Charge transfer with three strictly correlated electrons on 6 sites of a triangular lattice

A finite lattice model has three electrons, at most one per site. Along two unit vectors at 60°, the sites are A (0,0), B (1,0), C (4,0), D (5,0), E (6,0), F (5,1):

  A B     C D E
             F

The softened Coulomb pair energy 180/(r + 1) is rounded to w = 90, 66, 60, 45, 36, 32, 30, 27, 26 at squared distances r² = 1, 3, 4, 9, 16, 21, 25, 31, 36. For 0 ≤ x ≤ 0.8 the mean occupations are ρ = A 1 − x, B 0.95, C 0.35, D 0.3, E 0.2, F 0.2 + x. A plan is a mixture of configurations (lists of occupied sites) with these means, and V(x) is the least mean repulsion of any plan.

The pair energies are
   B  C  D  E  F
A 90 36 30 26 27
B    45 36 30 32
C       90 60 66
D          90 90
E             90

Lower bounds. For a potential u on the sites, let c be the least of repulsion minus summed u over the 20 configurations. Averaging over a plan gives V(x) ≥ c + Σ u_i ρ_i(x), a line of slope u_F − u_A. Each u below is optimal at the stated x, and a configuration that attains c is in brackets.
1. At x = 0, u = (36, 49, 25, 10, 0, 3) has c = 171 − 110 = 61 (ABC) and Σuρ = 94.9 − 33x, so V ≥ 155.9 − 33x.
2. At x = 0.8, u = (6, 20, 0, 15, 9, 17) has c = 149 − 43 = 106 (ABF) and Σuρ = 34.7 + 11x, so V ≥ 140.7 + 11x.
3. Lines 1 and 2 cross at x ≈ 0.35, where u = (6, 20, 0, 15, 0, 8) has c = 156 − 41 = 115 (ABD) and Σuρ = 31.1 + 2x, so V ≥ 146.1 + 2x.
4. Lines 1 and 3 cross at x = 0.28, where u = (36, 50, 30, 15, 0, 8) has c = 171 − 116 = 55 (ABC) and Σuρ = 100.1 − 28x, so V ≥ 155.1 − 28x.
5. Lines 1 and 4 cross at x = 0.16, where u = (36, 49, 29, 14, 0, 7) has c = 171 − 114 = 57 (ABC) and Σuρ = 98.3 − 29x, so V ≥ 155.3 − 29x.

Upper bounds. At both ends, and wherever the highest line changes, a plan attains it:
x = 0: 0.3 ABC + 0.3 ABD + 0.2 ABF + 0.15 ABE + 0.05 ACE costs 0.3·171 + 0.3·156 + 0.2·149 + 0.15·146 + 0.05·122 = 155.9.
Lines 1 and 5, x = 0.6/4 = 0.15: 0.35 ABF + 0.3 ABD + 0.15 ABC + 0.15 BCE + 0.05 ACE costs 0.35·149 + 0.3·156 + 0.15·171 + 0.15·135 + 0.05·122 = 150.95.
Lines 5 and 4, x = 0.2: 0.35 ABF + 0.3 ABD + 0.2 BCE + 0.1 ABC + 0.05 ACF costs 0.35·149 + 0.3·156 + 0.2·135 + 0.1·171 + 0.05·129 = 149.5.
Lines 4 and 3, x = 9/30 = 0.3: 0.35 ABF + 0.3 ABD + 0.2 BCE + 0.1 BCF + 0.05 ACF costs 0.35·149 + 0.3·156 + 0.2·135 + 0.1·143 + 0.05·129 = 146.7.
Lines 3 and 2, x = 5.4/9 = 0.6: 0.35 ABF + 0.3 BDF + 0.2 BCE + 0.1 BCF + 0.05 ACF costs 0.35·149 + 0.3·158 + 0.2·135 + 0.1·143 + 0.05·129 = 147.3.
x = 0.8: 0.3 BCF + 0.3 BDF + 0.2 BEF + 0.15 ABF + 0.05 ACF costs 0.3·143 + 0.3·158 + 0.2·152 + 0.15·149 + 0.05·129 = 149.5.
Mixing neighbouring plans attains it in between, so V is exact throughout. Its greatest sag below its end-to-end chord is 6.8, and relative to that the largest gap was 34% with 2 lines, 8.8% with 3 and 0.59% with 4.

At a kink two potentials are optimal, so their difference stops a combination of counts n from fluctuating:
x | slope | in every optimal plan
0.15 | −33 → −29 | n(CDF) = 1
0.2 | −29 → −28 | n(AE) = 1
0.3 | −28 → 2 | n(DEF) = 1
0.6 | 2 → 11 | n(EF) = 1
For any bias b between −28 and 2, V(x) − bx is least at x = 0.3.